Energy bounds for the spin-1 XXZ chain with bonds from the substitution A → ABBB, B → AA

An infinite chain has spins Sₙ of length 1 (ħ = 1). A bond of type A adds SˣₙSˣₙ₊₁ + SʸₙSʸₙ₊₁ + 0.5 SᶻₙSᶻₙ₊₁ to H, and one of type B adds 0.5 (SˣₙSˣₙ₊₁ + SʸₙSʸₙ₊₁) + 0.25 SᶻₙSᶻₙ₊₁. Each site adds (Sᶻₙ)². The letters are those of the infinite word that A → ABBB, B → AA generates. Bound the ground-state energy per site, e.

Bounds are rounded outwards (lower ones down, upper ones up). Gaps come from the printed bounds.

The word begins ABBBAAAAAAABBBABBBABBBAB. The letter counts transform by [[1, 2], [3, 0]], with leading eigenvalue 3, so A and B have frequencies 1/2 and 1/2. Counting longer words in the substituted ones gives theirs likewise. Share each term equally among the windows of three spins that hold it. H is the sum of the windows' operators, so e is at least the mean of their lowest levels.

bonds | frequency | operator | lowest level
AA | 1/3 | 0.5 (Sˣ₁Sˣ₂ + Sʸ₁Sʸ₂) + 0.25 Sᶻ₁Sᶻ₂ + 0.5 (Sˣ₂Sˣ₃ + Sʸ₂Sʸ₃) + 0.25 Sᶻ₂Sᶻ₃ + (1/3) (Sᶻ₁)² + (1/3) (Sᶻ₂)² + (1/3) (Sᶻ₃)² | −0.9479
AB | 1/6 | 0.5 (Sˣ₁Sˣ₂ + Sʸ₁Sʸ₂) + 0.25 Sᶻ₁Sᶻ₂ + 0.25 (Sˣ₂Sˣ₃ + Sʸ₂Sʸ₃) + 0.125 Sᶻ₂Sᶻ₃ + (1/3) (Sᶻ₁)² + (1/3) (Sᶻ₂)² + (1/3) (Sᶻ₃)² | −0.6599
BA | 1/6 | 0.25 (Sˣ₁Sˣ₂ + Sʸ₁Sʸ₂) + 0.125 Sᶻ₁Sᶻ₂ + 0.5 (Sˣ₂Sˣ₃ + Sʸ₂Sʸ₃) + 0.25 Sᶻ₂Sᶻ₃ + (1/3) (Sᶻ₁)² + (1/3) (Sᶻ₂)² + (1/3) (Sᶻ₃)² | −0.6599
BB | 1/3 | 0.25 (Sˣ₁Sˣ₂ + Sʸ₁Sʸ₂) + 0.125 Sᶻ₁Sᶻ₂ + 0.25 (Sˣ₂Sˣ₃ + Sʸ₂Sʸ₃) + 0.125 Sᶻ₂Sᶻ₃ + (1/3) (Sᶻ₁)² + (1/3) (Sᶻ₂)² + (1/3) (Sᶻ₃)² | −1/3

So e ≥ −0.6471.

From above, cut the chain into blocks in symmetrized ground states, so that cut bonds average to zero. For example, open blocks have ground energies −0.851 for A, −0.250 for B, −2.346 for AAA, −1.810 for AAB, −1.308 for ABB, −1.283 for BAB and −0.733 for BBB. Optimized cuts give e ≤ −0.325 for blocks of up to 2 spins, −0.419 for 4, −0.444 for 6, −0.471 for 8 and −0.483 for 10. With up to six, the main blocks are ABBBA (33% of the spins), AAAAA (22%) and BBABB (22%). After 6 substitutions A and B become blocks of 862 and 596 spins that tile the chain with the frequencies of A and B. On them, matrix-product states of bond dimension 16 have energies of at most −454.42 and −286.85, so the mean energy over the mean length gives e ≤ −0.508.

In the optimized lower bounds below, each window may pass to the next any operator on their common spins, which can beat the shares printed above. A gap is the distance to −0.508, as a fraction of that bound's depth below the infinite-temperature energy of 2/3.

spins | words | equal shares | gap | optimized | gap | time
3 | 4 | −0.6471 | 12% | −0.606 | 8.3% | 0.3 s
4 | 7 | −0.605 | 8.3% | −0.559 | 4.3% | 2 s
5 | 9 | −0.582 | 6.3% | −0.537 | 2.5% | 21 s

Hence −0.537 ≤ e ≤ −0.508. The lower bound comes from the optimized windows of five spins in this table, by a separate certificate that is not printed.